A Delsarte–Yudin test of an eigenspace embedding of the locally Petersen Hall graph as a ground state of −r on S²⁵

N = 65 classical particles lie on the unit sphere in ℝ²⁶, and r is the chord between two. The energy E sums −r over all 2080 pairs, and E₀ is its minimum. The candidate is the vertices of the locally Petersen Hall graph, which is distance-regular with intersection array {10, 6, 4; 1, 2, 5}, projected on the eigenspace 0 of its adjacency matrix and normalized.

Bounds are rounded outwards (lower ones down, upper ones up). Unlike other decimals, differences from a bound (also as percentages) use its printed value.

A vertex has 10, 30, 24 others at graph distances 1, 2, 3. The eigenvalue equation for the inner products t_i at distance i reads 10t₁ = 0, 1 + 3t₁ + 6t₂ = 0, 2t₁ + 4t₂ + 4t₃ = 0, so they are 0, −1/6, 1/6. Their squares sum to 5/2 over all vertices, which confirms the dimension 65/(5/2) = 26.

With t = x·y = 1 − r²/2, a pair has f(t) = −(2 − 2t)^(1/2). The zonal polynomials of S²⁵ are P₁ = t, P₂ = (26t² − 1)/25, P₃ = (28t³ − 3t)/25, P₄ = (280t⁴ − 56t² + 1)/225, P₅ = (64t⁵ − 20t³ + t)/45, … Decimals are calculated from unrounded values, and then rounded.
t | partners n | f | P₂ | P₃ | P₄ | P₅
−1/6 | 30 | −1.5275252 | −1/90 | 2/135 | −11/7290 | −4/2187
0 | 10 | −1.4142136 | −1/25 | 0 | 1/225 | 0
1/6 | 24 | −1.2909944 | −1/90 | −2/135 | −11/7290 | 4/2187
So E/N = ½ Σ n f = −45.47588. The candidate's structure factors S_k = 1 + Σ n P_k are S₁ = 0, S₂ = 0, S₃ = 49/45, S₄ = 26/27, S₅ = 721/729, so it's a 2-design. Any configuration's S_k are sums of squares, and for h = Σ c_k P_k,
2E/N = 65c₀ − h(1) + Σ n (f − h) + Σ_(k≥1) c_k S_k.
A bound needs h ≤ f and c₁, c₂, … ≥ 0.

Interpolating f at its own −1/6, −1/6, 0, 0, 1/6, 1/6 gives Newton coefficients −1.5275252, 0.65465367, 0.15129807, 0.07273514, 0.050235877, 0.039972594, and h = −1.4071809 + 0.7172888 P₁ + 0.18089721 P₂ + 0.090054927 P₃ + 0.045721588 P₄ + 0.02810573 P₅. It proves E₀/N ≥ −45.5609, and misses the candidate by (c₃S₃ + c₄S₄ + c₅S₅)/2 ≈ 0.085.

In an ideal 3-design, the 64 partners would have Σt = −1, Σt² = 3/2, Σt³ = −1. Gauss quadrature puts them at the roots of 76t² + 50t − 1, that is at −0.6773, 0.0194, with weights 3.22, 60.78. Let h touch f nearby. The divided differences of f at −2/3, −2/3, 0, 0 are
order 0: −1.8257419, −1.8257419, −1.4142136, −1.4142136
order 1: 0.54772256, 0.61729244, 0.70710678
order 2: 0.10435483, 0.13472151
order 3: 0.045550014
Newton's products expand as
t + 2/3 = 2/3 + P₁
(t + 2/3)² = 113/234 + (4/3) P₁ + (25/26) P₂
(t + 2/3)²t = 2/39 + (139/252) P₁ + (50/39) P₂ + (25/28) P₃
So h = −1.407864 + 0.71198714 P₁ + 0.15873864 P₂ + 0.040669656 P₃. The slack f − h = (t + 2/3)²t² f⁽⁴⁾(ξ)/24 is nonnegative, like every derivative of f. Hence E₀/N ≥ (65c₀ − h(1))/2 ≈ (65 × (−1.407864) − (−0.4964686))/2, and
−45.5074 ≤ E₀/N ≤ −45.4758.

These bounds differ by 0.0316, which is 7.1% of the 0.447 saved over random positions. Of the slack, 7.8% comes from t = −1/6, 21.8% from t = 1/6 and 70.4% from S₃. The candidate is not a ground state: numerical descent reaches a verified E/N ≤ −45.5037, which is below the candidate's E/N by 0.0278, or 88% of the gap. So −45.5074 ≤ E₀/N ≤ −45.5037.

Lower degrees give −45.61 (degree 1, contacts at −0.016) and −45.518 (degree 2, contacts at −1, 0.008).